Bounds on CHeH⁷⁺ (line, R = 1.5 bohr) carried over from other molecules

Two electrons move in the continuum around fixed nuclei: C, He and H lie on a line in that order, with spacing R, where R = 1.5. In atomic units Ĥ = h₁ + h₂ + 1/r₁₂, with h = −∇²/2 − 6/r_C − 2/r_He − 1/r_H. Energies omit the nuclear repulsion, 2/1.5 + 12/1.5 + 6/3 ≈ 11.333. The point group is C∞v, of whose rotations about the z axis only multiples of 45° are used to sort the states. How well do certified results for other charges and sizes bound the energy E of its lowest singlet and triplet, with no new integral?

Bounds are rounded outwards (lower ones down, upper ones up), with L/κ and its weighted sum rounded down. Percentages come from the printed numbers.

Let another molecule have the certified lower bound L, and fit on some of these centres when enlarged κ times. Scaling gives κT − ΣZ/r + 1/r₁₂ ≥ L/κ with its charges Z, where T is the kinetic energy. From a library of solved molecules of comparable charge and size, a linear program picks some, with weights w that use no more repulsion than Ĥ has (Σw ≤ 1), and leave a share t = 1 − Σwκ ≥ 0 of T. If charges totalling z are still missing, they and tT are bounded like a hydrogenic atom, which costs z²/t for singlets and 5z²/(8t) for triplets. Then E is at least Σ wL/κ less that cost. Each row names a molecule, its charges and the centres that it is put on, and κ is the first two centres' distance here over that in the molecule (rounded up if irrational).

singlets of diatomics | L | κ | Z at C | Z at He | Z at H | L/κ | w
NeB¹³⁺ (10, 5) on C, He | −103.921 | 1.5/1 = 1.5 | 10 | 5 | 0 | −69.281 | 2/13
BeLi⁵⁺ (4, 3) on C, He | −16.063 | 1.5/2.5 = 0.6 | 4 | 3 | 0 | −26.772 | 1/13
BLi⁶⁺ (5, 3) on C, He | −24.434 | 1.5/2.5 = 0.6 | 5 | 3 | 0 | −40.724 | 1/3
BLi⁶⁺ (5, 3) on C, H | −24.434 | 3/2.5 = 1.2 | 5 | 0 | 3 | −20.362 | 11/39
NH⁶⁺ (7, 1) on C, H | −45.582 | 3/2.5 = 1.2 | 7 | 0 | 1 | −37.985 | 2/13
weighted sum |  | 1 | 6 | 2 | 1 | −37.8797 | 1

No charge is missing, so E ≥ −37.8797.

singlets of up to three centres | L | κ | Z at C | Z at He | Z at H | L/κ | w
BeHeH⁵⁺ (4, 1, 2) on C, He, H | −15.660 | 1.5/2 = 0.75 | 4 | 1 | 2 | −20.880 | 0.2
BH₂⁵⁺ (5, 1, 1) on C, He, H | −23.533 | 1.5/2 = 0.75 | 5 | 1 | 1 | −31.378 | 0.2
CH₂⁶⁺ (6, 1, 1) on C, He, H | −34.408 | 1.5/1.5 = 1 | 6 | 1 | 1 | −34.408 | 0.4
FC¹³⁺ (9, 6) on C, He | −87.565 | 1.5/1 = 1.5 | 9 | 6 | 0 | −58.377 | 0.2
weighted sum |  | 1 | 6 | 2 | 1 | −35.8902 | 1

No charge is missing, so E ≥ −35.8902. From above, the library's best singlet trial function for this shape, that of CH₂⁶⁺ (6, 1, 1) on C, He, H, with κ = 1, has T ≤ 32.402, 1/r₁₂ ≤ 3.439 and Σ1/r ≥ 11.374 at C, 1.335 at He and 0.667 at H, so E ≤ 32.402 + (3.439 − 6·11.374 − 2·1.335 − 0.667) ≤ −35.740.

triplets of diatomics | L | κ | Z at C | Z at He | Z at H | L/κ | w
BHe⁵⁺ (5, 2) on C, He | −17.010 | 1.5/2.5 = 0.6 | 5 | 2 | 0 | −28.350 | 1/3
BLi⁶⁺ (5, 3) on C, H | −19.815 | 3/2.5 = 1.2 | 5 | 0 | 3 | −16.513 | 1/3
OBe¹⁰⁺ (8, 4) on C, He | −49.039 | 1.5/1.25 = 1.2 | 8 | 4 | 0 | −40.866 | 1/3
weighted sum |  | 1 | 6 | 2 | 1 | −28.5764 | 1

No charge is missing, so E ≥ −28.5764.

triplets of up to three centres | L | κ | Z at C | Z at He | Z at H | L/κ | w
BH₂⁵⁺ (5, 1, 1) on C, He, H | −16.516 | 1.5/2 = 0.75 | 5 | 1 | 1 | −22.022 | 0.5
BHe₂⁷⁺ (5, 2, 2) on C, He, H | −20.506 | 1.5/1.5 = 1 | 5 | 2 | 2 | −20.506 | 0.25
FBe¹¹⁺ (9, 4) on C, He | −61.077 | 1.5/1 = 1.5 | 9 | 4 | 0 | −40.718 | 0.25
weighted sum |  | 1 | 6 | 2 | 1 | −26.3170 | 1

No charge is missing, so E ≥ −26.3170. From above, the library's best triplet trial function for this shape, that of CH₂⁶⁺ (6, 1, 1) on C, He, H, with κ = 1, has T ≤ 20.960, 1/r₁₂ ≤ 1.036 and Σ1/r ≥ 7.189 at C, 1.855 at He and 0.789 at H, so E ≤ 20.960 + (1.036 − 6·7.189 − 2·1.855 − 0.789) ≤ −25.637.

Solving this system directly shows the losses. In brackets is each bound's distance from the direct upper bound, relative to the ionization energy (the ion's ground energy, from a separate trial function, less this level's upper bound: −19.668 + 35.744 = 16.076 for ¹Σ⁺, −19.668 + 25.917 = 6.249 for ³Σ⁺):

spin | direct enclosure | direct, without electron repulsion | carried lower bounds | carried upper bound
singlet | [−35.7444266, −35.7444144] | −39.344 (22%) | −37.8797 (13%), −35.8902 (0.91%) | −35.740 (0.027%)
triplet | [−25.918374, −25.917875] | −26.872 (15%) | −28.5764 (43%), −26.3170 (6.4%) | −25.637 (4.5%)

The carried bounds alone put the triplet at least 9.4230 above the singlet.